Building the Kantorovich potential of three electrons on 8 sites of a diamond lattice

A finite lattice model has three electrons, at most two per site. With coordinates in units of 1/√3, the sites are A (1,2,0), B (2,1,1), C (0,3,1), D (1,0,2), E (3,2,2), F (1,4,2), G (2,3,3), H (1,2,4). The Coulomb pair energy 100/r is rounded to w = 100, 61, 52, 43 at squared distances r² = 1, 8/3, 11/3, 16/3. A pair on one site has w = 200. The mean occupations are ρ = A 0.4, B 0.6, C 0.2, D 0.4, E 0.6, F 0.2, G 0.4, H 0.2. A plan is a mixture of configurations (lists of occupied sites) with these means, and V is the least mean repulsion of any plan. No quantum state with these occupations has less.

The pair energies are
    A   B   C   D   E   F   G   H
A 200 100 100  61  61  61  52  43
B     200  61 100 100  52  61  52
C         200  52  52 100  61  52
D             200  61  43  52  61
E                 200  61 100  61
F                     200 100  61
G                         200 100
H                             200

Given any potential u on the sites, call a configuration's repulsion minus its sum of u its net energy. If c is the lowest of the 112 net energies, averaging gives V ≥ c + Σ u_i ρ_i. Start from the Hartree potential Σ_j w_ij ρ_j, rounded: u = A 263, B 317, C 223, D 253, E 304, F 222, G 270, H 212. The lowest are ABG, ADE, with c = 213 − 263 − 317 − 270 = −637, so V ≥ −637 + 818.4 = 181.4.

If every lowest configuration has at most k electrons in a set S, but ρ(S) > k, raising u on S by δ gains δ(ρ(S) − k), until a fuller configuration ties. Each step scans many sets for an S with a large gain. It lists the configurations that are lowest, then one that ties with them soonest and its present net energy. A site written twice counts double, and is raised by 2δ.
1. S = CDFGH has ρ = 1.4 but gets 1 from ABG, ADE. BCG has 2 there, at 183 − 317 − 223 − 270 = −627, so δ = 10. Now u = (263, 317, 233, 263, 304, 232, 280, 222), c = −647, V ≥ 185.4.
2. S = H has ρ = 0.2 but gets none from ABG, ADE, BCG, BDG. BEH has 1 there, at 213 − 317 − 304 − 222 = −630, so δ = 17. Now u = (263, 317, 233, 263, 304, 232, 280, 239), c = −647, V ≥ 188.8.
3. S = F has ρ = 0.2 but gets none from ABG, ADE, BCG, BDG, BEH. BEF has 1 there, at 213 − 317 − 304 − 232 = −640, so δ = 7. Now u = (263, 317, 233, 263, 304, 239, 280, 239), c = −647, V ≥ 190.2.
4. S = ACDFFGHH has ρ = 2.2 but gets 2 from ABG, ADE, BCG, BDG, BEF, BEH. ADG has 3 there, at 165 − 263 − 263 − 280 = −641, so δ = 6. Now u = (269, 317, 239, 269, 304, 251, 286, 251), c = −659, V ≥ 191.4.

The lowest configurations can now be mixed into ρ, and such a plan attains the bound:
probability | configuration | repulsion | sum of u
0.2 | ABG | 100 + 52 + 61 = 213 | 872
0.2 | ADE | 61 + 61 + 61 = 183 | 842
0.2 | BCG | 61 + 61 + 61 = 183 | 842
0.2 | BEH | 100 + 52 + 61 = 213 | 872
0.2 | DEF | 61 + 43 + 61 = 165 | 824
Hence V = 0.2·213 + 0.2·183 + 0.2·183 + 0.2·213 + 0.2·165 = 191.4, which is 217.8 below the mean field, ½Σ_ij w_ij ρ_i ρ_j = 409.2. Relative to that 217.8, the gap was 4.6% initially, 2.8% after step 1, 1.2% after step 2 and 0.55% after step 3.

An error in the potential leaves the bound valid, at this price:
change | a lowest configuration | change in c | change in Σ u_i ρ_i | loss
u_B + 5 | ABG | −5 | 3 | 2
u_B − 5 | ADE | 0 | −3 | 3
u_A + 5 | ABG | −5 | 2 | 3
u_A − 5 | BCG | 0 | −2 | 2
u_G + 5 | ABG | −5 | 2 | 3
u_G − 5 | ADE | 0 | −2 | 2
u_F + 5 | BEF | −5 | 1 | 4
u_F − 5 | ABG | 0 | −1 | 1